Band minimum with Raman-type spin–orbit coupling, in a square lattice with plane group p4gm

A spin-½ particle in the infinite plane has H = p² + p₁σy + 0.2 σz + V, where p₁ and p₂ are the components of −i∇ along ∇x and across it (on the side of ∇y), and

V = 3 C₁
C₁ = sin 3x sin 2y − sin 2x sin 3y

Lengths are in units of a/2π and energies of (2πħ/a)²/2m, for a square of side a. Reciprocal vectors G = (h, j) have integer entries, and |G|² = h² + j². Bound its least energy E₁ over all Bloch vectors.

Bounds are rounded outwards (lower ones down, upper ones up), and squared distances are rounded up. Percentages come from the printed numbers.

Term by term V ≥ −(3×2) = −6, and subdividing the cell proves V ≥ v = −5.45. First bound E₀, the least energy of p² + V, whose eigenfunction is positive and so fully symmetric.

function | t = p² | mean square
f₁ = 1 | 0 | 1
f₂ = cos x cos y | 2 | 1/4
f₃ = sin 3x sin 2y − sin 2x sin 3y | 13 | 1/2
f₄ = cos 4x + cos 4y | 16 | 1
f₅ = cos 5x cos y + cos x cos 5y | 26 | 1/2
f₆ = cos 6x + cos 6y | 36 | 1
f₇ = cos 5x cos 5y | 50 | 1/4
f₈ = cos 6x cos 4y + cos 4x cos 6y | 52 | 1/2

C₁f₁ = f₃
Vf₁ = 3 f₃
C₁f₃ = (1/2) f₁ − (1/2) f₂ − (1/4) f₄ + (1/2) f₅ − (1/4) f₆ − (1/2) f₇ + (1/4) f₈
Vf₃ = 1.5 f₁ − 1.5 f₂ − 0.75 f₄ + 1.5 f₅ − 0.75 f₆ − 1.5 f₇ + 0.75 f₈

Orthogonal to f₁ and f₃, p² + V ≥ t + v ≥ 2 − 5.45 = −3.45. So E = −3.525 is a lower bound if the Schur complement of p² + V − E on f₁ and f₃ is nonnegative. Each other function lowers that by at most the product of its couplings over t + v − E, which leaves [[a, b], [b, c]], with
a = 3.525
c = 8.2625 − 0.5625/0.075 − 0.5625/14.075 − 1.125/24.075 − 0.5625/34.075 − 0.5625/48.075 − 0.28125/50.075 ≥ 0.6419
b = 1.5
As a > 0 and ac ≥ b², E₀ ≥ −3.525. From above, f₁ + u f₃ has energy (3 u + 6.5 u²)/(1 + 0.5 u²), and u = −0.22 gives E₀ ≤ −0.337. More functions give −0.3587 ≤ E₀ ≤ −0.3586.

Without V the least energy is min [p² − √(p² + 0.04)] = −0.29, so E₁ ≥ −5.740. Multiplying the minimizing spinor plane wave by that eigenfunction gives E₁ ≤ E₀ − 0.29 ≤ −0.648. Completing squares, H = (p₁ + 0.5σy)² + p₂² − 0.25 + 0.2σz + V. A gauge field, even a matrix one, can't bring the kinetic energy below that of the spinor's modulus, so this diamagnetic inequality gives E₁ ≥ E₀ − 0.25 − 0.2 ≥ −0.809. Or give a share s of p² to the spin terms and the rest to V, and add the two parts' least energies. These rows include the best of s = 0.1, 0.2, …, 0.9:

s | spin part ≥ | lattice part ≥ | E₁ ≥
0.2 | −1.258 | −0.459 | −1.717
0.4 | −0.641 | −0.642 | −1.283
0.6 | −0.441 | −1.070 | −1.511

V's symmetries that keep the two axes, with the spin turned to match and time reversed for each reflection, leave 1/4 of the zone, a quadrilateral with corners Γ = (0, 0), X = (1/2, 0), X′ = (0, 1/2) and M = (1/2, 1/2). Keep 354 spinor waves, and use H ≥ p² − |p| − 5.65 on the rest, with |p| ≥ |G| − max |k|, in a Schur complement at energy 0.5, to get a lower matrix. Cut the domain into cells, and let μ be the lower matrix's least eigenvalue at k, which is at most the lowest band there. For any point c, μ − |k − c|² is concave in k, so its least value at the corners bounds the whole cell. With rounded entries, eight triangles give E₁ ≥ −0.656:

corners | μ there | c | squared distance to c | least difference
Γ, X′, M | −0.578, −0.380, −0.457 | (0.19, 0.19) | 0.073, 0.133, 0.193 | −0.651
Γ, (1/4, 0), (1/4, 1/4) | −0.578, −0.626, −0.570 | (0.22, 0.01) | 0.049, 0.001, 0.059 | −0.629
(1/4, 0), (3/8, 0), (3/8, 1/8) | −0.626, −0.649, −0.634 | (0.38, 0) | 0.017, 0.001, 0.016 | −0.650
(1/4, 0), (3/8, 1/8), (1/4, 1/4) | −0.626, −0.634, −0.570 | (0.33, 0.08) | 0.013, 0.005, 0.036 | −0.639
(1/4, 1/4), (3/8, 1/8), (1/2, 1/4) | −0.570, −0.634, −0.594 | (3/8, 1/8) | 0.032, 0, 0.032 | −0.634
(1/4, 1/4), (1/2, 1/4), M | −0.570, −0.594, −0.457 | (0.42, 0.25) | 0.029, 0.007, 0.069 | −0.601
(3/8, 0), X, (3/8, 1/8) | −0.649, −0.651, −0.634 | (0.45, 0) | 0.006, 0.003, 0.022 | −0.656
(3/8, 1/8), X, (1/2, 1/4) | −0.634, −0.651, −0.594 | (0.47, 0.03) | 0.019, 0.002, 0.050 | −0.653

Ritz's value at (29/64, 0), found by the bisection below, gives E₁ ≤ −0.652395. The slack is the distance to the best upper bound, as a share of E₀ − E₁ ≈ 0.294. Now bisect the worst cell repeatedly, each half keeping its parent's bound if that is better. Here the corner values and distances aren't rounded.

method | E₁ ≥ | slack | time
diamagnetic | −0.809 | 53% | –
sharing, s = 0.4 | −1.283 | 214% | –
two triangles | −0.686 | 11% | 0.3 s
eight triangles | −0.6536 | 0.41% | 2.1 s
30 triangles | −0.652413 | 0.0061% | 8.7 s

So −0.652413 ≤ E₁ ≤ −0.652395. At Γ the band is at least −0.578, so the minimum isn't there. The spin terms gain between 1.01 and 1.02 times what they do without V. At other couplings:

spin–orbit terms times | E₀ − E₁ | without V | a near-best k
0.5 | [0.204, 0.205] | 0.200 | (0, 0)
1 | [0.293, 0.294] | 0.290 | (0.45, 0)
1.5 | [0.581, 0.583] | 0.580 | (0.25, 0)